Frustration among 13 commuting Pauli strings on six qubits

Each site has a spin ½ with Pauli matrices X, Y, Z, and a string is a product of these. Using the relations among its commuting terms, find the lowest eigenvalue E₀ of
  (a) H = Z₁X₂ − 2X₃Z₄ + 2X₃Z₅ − 3X₃X₆ − Z₄Z₅ − 3Z₄X₆ − Z₅X₆ + 2Y₁Y₂X₃ − 2X₁Z₂X₃ − 2X₁Z₂Z₄ − 2Y₁Y₂Z₄ − 3Y₁Y₂Z₅ + Z₁X₂Z₅X₆
  (b) H = −X₁Y₂ − X₃X₄ − X₃Y₅ − X₃Z₆ + X₄Y₅ + X₄Z₆ − Y₅Z₆ − Z₁Z₂X₃ + Y₁X₂X₄ + Y₁X₂Y₅ − Z₁Z₂Y₅ − Y₁X₂Z₆ + X₃X₄Y₅Z₆
  (c) H = −2Y₁Z₂ + 2Y₃Y₄ + 2Y₃Z₅ − Y₃X₆ − Y₄Z₅ − Y₄X₆ + 2Z₅X₆ + Z₁X₂Y₃ − X₁Y₂Y₃ + Z₁X₂Y₄ − 2X₁Y₂Z₅ − 2X₁Y₂X₆ − Y₁Z₂Y₃X₆
  (d) H = −3Z₁X₂ − 2X₃Y₄ − 2X₃X₅ + 2X₃Z₆ − 2Y₄X₅ + 2Y₄Z₆ − X₅Z₆ − 2Y₁Y₂Y₄ − 2X₁Z₂Y₄ − 3Y₁Y₂X₅ − 3X₁Z₂Z₆ − Y₁Y₂Z₆ − 3Z₁X₂X₃Z₆

(a) Give each string the sign that H favours: g₁ = −Z₁X₂, g₂ = X₃Z₄, g₃ = −X₃Z₅, g₄ = X₃X₆, g₅ = Z₄Z₅, g₆ = Z₄X₆, g₇ = Z₅X₆, g₈ = −Y₁Y₂X₃, g₉ = X₁Z₂X₃, g₁₀ = X₁Z₂Z₄, g₁₁ = Y₁Y₂Z₄, g₁₂ = Y₁Y₂Z₅, g₁₃ = −Z₁X₂Z₅X₆. With the projectors uₖ = (1 − gₖ)/2,
  H = −25 + 2u₁ + 4u₂ + 4u₃ + 6u₄ + 2u₅ + 6u₆ + 2u₇ + 4u₈ + 4u₉ + 4u₁₀ + 4u₁₁ + 6u₁₂ + 2u₁₃.

Where a product is −1, at least one factor is −1. Among the frustrated products are
  g₁g₁₀g₁₁ = (−Y₁Y₂Z₄)(Y₁Y₂Z₄) = −1, so u₁ + u₁₀ + u₁₁ ≥ 1
  g₂g₃g₅ = (−Z₄Z₅)(Z₄Z₅) = −1, so u₂ + u₃ + u₅ ≥ 1
  g₂g₈g₁₁ = (−Y₁Y₂Z₄)(Y₁Y₂Z₄) = −1, so u₂ + u₈ + u₁₁ ≥ 1
  g₃g₄g₇ = (−Z₅X₆)(Z₅X₆) = −1, so u₃ + u₄ + u₇ ≥ 1
  g₄g₉g₁₂g₁₃ = (X₁Z₂X₆)(Y₁Y₂Z₅)(−Z₁X₂Z₅X₆) = (Z₁X₂Z₅X₆)(−Z₁X₂Z₅X₆) = −1, so u₄ + u₉ + u₁₂ + u₁₃ ≥ 1
With weights 2, 2, 2, 2 and 2 they add up to 2u₁ + 4u₂ + 4u₃ + 4u₄ + 2u₅ + 2u₇ + 2u₈ + 2u₉ + 2u₁₀ + 4u₁₁ + 2u₁₂ + 2u₁₃ ≥ 10. No coefficient exceeds H's, so E₀ ≥ −25 + 10 = −15.

The strings g₁, g₂, g₃, g₄ and g₈ are independent, so some state has g₁ = g₂ = g₃ = g₄ = g₈ = 1. In it
  g₅ = −g₂g₃ = −1
  g₆ = g₂g₄ = 1
  g₇ = −g₃g₄ = −1
  g₉ = g₁g₈ = 1
  g₁₀ = g₁g₂g₈ = 1
  g₁₁ = −g₂g₈ = −1
  g₁₂ = g₃g₈ = 1
  g₁₃ = −g₁g₃g₄ = −1
It pays for g₅, g₇, g₁₁ and g₁₃, and has energy −25 + 2 + 2 + 4 + 2 = −15. The bounds meet, so E₀ = −15.

(b) Let g₁ = X₁Y₂, g₂ = X₃X₄, g₃ = X₃Y₅, g₄ = X₃Z₆, g₅ = −X₄Y₅, g₆ = −X₄Z₆, g₇ = Y₅Z₆, g₈ = Z₁Z₂X₃, g₉ = −Y₁X₂X₄, g₁₀ = −Y₁X₂Y₅, g₁₁ = Z₁Z₂Y₅, g₁₂ = Y₁X₂Z₆, g₁₃ = −X₃X₄Y₅Z₆. Then
  H = −13 + 2u₁ + 2u₂ + 2u₃ + 2u₄ + 2u₅ + 2u₆ + 2u₇ + 2u₈ + 2u₉ + 2u₁₀ + 2u₁₁ + 2u₁₂ + 2u₁₃.

Among the frustrated products are
  g₁g₁₀g₁₁ = (−Z₁Z₂Y₅)(Z₁Z₂Y₅) = −1, so u₁ + u₁₀ + u₁₁ ≥ 1
  g₂g₇g₁₃ = (X₃X₄Y₅Z₆)(−X₃X₄Y₅Z₆) = −1, so u₂ + u₇ + u₁₃ ≥ 1
With weights 2 and 2 they add up to 2u₁ + 2u₂ + 2u₇ + 2u₁₀ + 2u₁₁ + 2u₁₃ ≥ 4, so E₀ ≥ −13 + 4 = −9.

The strings g₁, g₂, g₃, g₄ and g₈ are independent, so some state has g₁ = g₃ = g₄ = g₈ = 1, g₂ = −1. In it
  g₅ = −g₂g₃ = 1
  g₆ = −g₂g₄ = 1
  g₇ = g₃g₄ = 1
  g₉ = −g₁g₂g₈ = 1
  g₁₀ = −g₁g₃g₈ = −1
  g₁₁ = g₃g₈ = 1
  g₁₂ = g₁g₄g₈ = 1
  g₁₃ = −g₂g₃g₄ = 1
It pays for g₂ and g₁₀, and has energy −13 + 2 + 2 = −9. The bounds meet, so E₀ = −9.

(c) Let g₁ = Y₁Z₂, g₂ = −Y₃Y₄, g₃ = −Y₃Z₅, g₄ = Y₃X₆, g₅ = Y₄Z₅, g₆ = Y₄X₆, g₇ = −Z₅X₆, g₈ = −Z₁X₂Y₃, g₉ = X₁Y₂Y₃, g₁₀ = −Z₁X₂Y₄, g₁₁ = X₁Y₂Z₅, g₁₂ = X₁Y₂X₆, g₁₃ = Y₁Z₂Y₃X₆. Then
  H = −19 + 4u₁ + 4u₂ + 4u₃ + 2u₄ + 2u₅ + 2u₆ + 4u₇ + 2u₈ + 2u₉ + 2u₁₀ + 4u₁₁ + 4u₁₂ + 2u₁₃.

Among the frustrated products are
  g₂g₈g₁₀ = (Z₁X₂Y₄)(−Z₁X₂Y₄) = −1, so u₂ + u₈ + u₁₀ ≥ 1
  g₃g₉g₁₁ = (−X₁Y₂Z₅)(X₁Y₂Z₅) = −1, so u₃ + u₉ + u₁₁ ≥ 1
  g₅g₆g₇ = (Z₅X₆)(−Z₅X₆) = −1, so u₅ + u₆ + u₇ ≥ 1
  g₇g₁₁g₁₂ = (−X₁Y₂X₆)(X₁Y₂X₆) = −1, so u₇ + u₁₁ + u₁₂ ≥ 1
With weights 2, 2, 2 and 2 they add up to 2u₂ + 2u₃ + 2u₅ + 2u₆ + 4u₇ + 2u₈ + 2u₉ + 2u₁₀ + 4u₁₁ + 2u₁₂ ≥ 8, so E₀ ≥ −19 + 8 = −11.

The strings g₁, g₂, g₃, g₄ and g₈ are independent, so some state has g₁ = g₂ = g₃ = g₄ = g₈ = 1. In it
  g₅ = g₂g₃ = 1
  g₆ = −g₂g₄ = −1
  g₇ = g₃g₄ = 1
  g₉ = g₁g₈ = 1
  g₁₀ = −g₂g₈ = −1
  g₁₁ = −g₁g₃g₈ = −1
  g₁₂ = g₁g₄g₈ = 1
  g₁₃ = g₁g₄ = 1
It pays for g₆, g₁₀ and g₁₁, and has energy −19 + 2 + 2 + 4 = −11. The bounds meet, so E₀ = −11.

(d) Let g₁ = Z₁X₂, g₂ = X₃Y₄, g₃ = X₃X₅, g₄ = −X₃Z₆, g₅ = Y₄X₅, g₆ = −Y₄Z₆, g₇ = X₅Z₆, g₈ = Y₁Y₂Y₄, g₉ = X₁Z₂Y₄, g₁₀ = Y₁Y₂X₅, g₁₁ = X₁Z₂Z₆, g₁₂ = Y₁Y₂Z₆, g₁₃ = Z₁X₂X₃Z₆. Then
  H = −28 + 6u₁ + 4u₂ + 4u₃ + 4u₄ + 4u₅ + 4u₆ + 2u₇ + 4u₈ + 4u₉ + 6u₁₀ + 6u₁₁ + 2u₁₂ + 6u₁₃.

Among the frustrated products are
  g₁g₄g₁₃ = (−Z₁X₂X₃Z₆)(Z₁X₂X₃Z₆) = −1, so u₁ + u₄ + u₁₃ ≥ 1
  g₃g₄g₇ = (−X₅Z₆)(X₅Z₆) = −1, so u₃ + u₄ + u₇ ≥ 1
  g₆g₉g₁₁ = (−X₁Z₂Z₆)(X₁Z₂Z₆) = −1, so u₆ + u₉ + u₁₁ ≥ 1
With weights 2, 2 and 4 they add up to 2u₁ + 2u₃ + 4u₄ + 4u₆ + 2u₇ + 4u₉ + 4u₁₁ + 2u₁₃ ≥ 8, so E₀ ≥ −28 + 8 = −20.

The strings g₁, g₂, g₃, g₄ and g₈ are independent, so some state has g₁ = g₂ = g₃ = g₈ = 1, g₄ = −1. In it
  g₅ = g₂g₃ = 1
  g₆ = g₂g₄ = −1
  g₇ = −g₃g₄ = 1
  g₉ = g₁g₈ = 1
  g₁₀ = g₂g₃g₈ = 1
  g₁₁ = −g₁g₂g₄g₈ = 1
  g₁₂ = −g₂g₄g₈ = 1
  g₁₃ = −g₁g₄ = 1
It pays for g₄ and g₆, and has energy −28 + 4 + 4 = −20. The bounds meet, so E₀ = −20.